17 + 2 unequal charges on the sphere S² with the long-range repulsion −r

19 classical particles lie on the unit sphere in ℝ³: 17 of kind A with charge q = 1 and 2 of kind B with charge q = 3. A pair at chord distance r has the energy qq′ times −r. Enclose the lowest total energy E₀.

Bounds are rounded outwards (lower ones down, upper ones up). Unless stated otherwise, gaps come from the printed bounds.

With t = x·y = 1 − r²/2, two unit charges have f(t) = −(2 − 2t)^(1/2). The zonal polynomials of S² are P₁ = t, P₂ = (3t² − 1)/2, P₃ = (5t³ − 3t)/2, P₄ = (35t⁴ − 30t² + 3)/8, … By the addition theorem, Σ_ij z_i z_j P_k(t_ij) ≥ 0 for any weights z.

First take z = q. Then any h = Σ c_k P_k ≤ f with c₁, c₂, … ≥ 0 gives E₀ ≥ [529c₀ − 35h(1)]/2, as Σq = 23 and Σq² = 35. That is the Delsarte–Yudin problem for M = 529/35 ≈ 15.114 equal particles. If their low multipoles vanished, a particle's partners would have Σ t^j = M⟨t^j⟩ − 1, with the uniform average ⟨t^j⟩, that is −1, 4.0381, −1, 2.0229, −1, 1.1592, … The best h of degree m touches f at the nodes t of their Gauss or Radau rule, with weights w, and proves 17.5 Σ w f. The table uses the unrounded t and w.
m | t (w) | f(t) | lower bound
1 | −0.071 (14.11) | −1.463 | −361.5
2 | −1 (3.47), 0.232 (10.65) | −2.000, −1.240 | −352.32
3 | −0.620 (6.8), 0.441 (7.31) | −1.800, −1.058 | −349.67
4 | −1 (1.44), −0.384 (6.8), 0.521 (5.87) | −2.000, −1.664, −0.9790 | −349.124
5 | −0.834 (3.15), −0.212 (5.81), 0.555 (5.15) | −1.915, −1.557, −0.9433 | −348.997

A single h touches f at the same t for all pairs, whatever their charges. Instead give pairs of the kinds a and b their own h_ab = c_ab + Σ G_k[a, b] P_k ≤ f. If the matrices G_k are positive semidefinite, each multipole term T_k = ½ Σ_ij q_i q_j G_k[a_i, a_j] P_k(t_ij) is nonnegative, and E is a constant plus Σ_pairs qq′(f − h_ab) + Σ T_k. A certificate of degree 4, checked in interval arithmetic, is
h_AA = −1.34214 + 0.7803 P₁ + 0.1615 P₂ + 0.056 P₃ + 0.0169 P₄
h_AB = −1.34771 + 0.7619 P₁ + 0.1392 P₂ + 0.0361 P₃ + 0.0065 P₄
h_BB = −1.35526 + 0.744 P₁ + 0.12 P₂ + 0.0233 P₃ + 0.0025 P₄
The G_k pass an exact positivity test, with determinants 5.2×10⁻⁵, 3.4×10⁻⁶, 1.6×10⁻⁶, 0. The constant is qq′c_ab for each pair, less ½q² Σ_k G_k[a, a] for each particle:
E₀ ≥ 136 × (−1.34214) + 102 × (−1.34771) + 9 × (−1.35526) − 8.5 × 1.0147 − 9 × 0.8898 = −348.82795.

Semidefinite programs give the best certificates. The middle columns are the dual optimum's nearest shell with at least 0.05 partners, as t (partners), and are uncertified.
degree | A around A | A around B | B around B | lower bound | seconds
1 | −0.017 (16) | −0.126 (17) | −0.247 (1) | −361.4 | 0.05
2 | 0.305 (12.23) | 0.143 (12.42) | −0.039 (1) | −352.13 | 0.07
4 | 0.63 (6.48) | 0.317 (8.67) | 0.09 (0.72) | −348.816 | 0.1
5 | 0.68 (5.33) | 0.359 (7.39) | 0.088 (1) | −348.591 | 0.1
7 | 0.713 (4.47) | 0.405 (5.9) | 0.163 (1) | −348.4839 | 0.2
12 | 0.715 (4.41) | 0.403 (5.91) | 0.166 (1) | −348.4823 | 0.4
20 | 0.715 (4.39) | 0.403 (5.9) | 0.166 (1) | −348.4818 | 0.7

The best of 800 numerical descents (point group Cs) has its nearest pairs in these ranges (up to four in a row).
pairs | t (partners) | energy of all such pairs
A around A | 0.76 to 0.54 (4.59), 0.42 (0.12), 0.29 to −0.04 (4.71), −0.12 to −0.17 (0.71) | −182.7074
A around B | 0.47 to 0.37 (5.5), −0.04 (1), −0.19 to −0.25 (3.5), −0.34 (1) | −153.9911
B around B | 0.15 (1) | −11.7655
So −348.4818 ≤ E₀ ≤ −348.4640. Relative to the correlation energy (the 19.13 saved over random positions), the gap is 2.8% with a single h of degree 5, and with matrices 68% at degree 1, 19% at 2, 1.8% at 4, 0.66% at 5, 0.10% at 7, 0.096% at 12 and 0.093% at 20.

From unrounded values, the last gap comes from f − h on AA pairs (26%), T₄ (21%), f − h on AB pairs (13%), T₆ (13%) and other terms, each no larger (27% in all). In the degree-20 certificate, the top eigenvectors of G₁, G₂, …, times the charges, weight a B 2.9, 2.43, 1.59, 0.51 times as much as an A, against the charge ratio 3.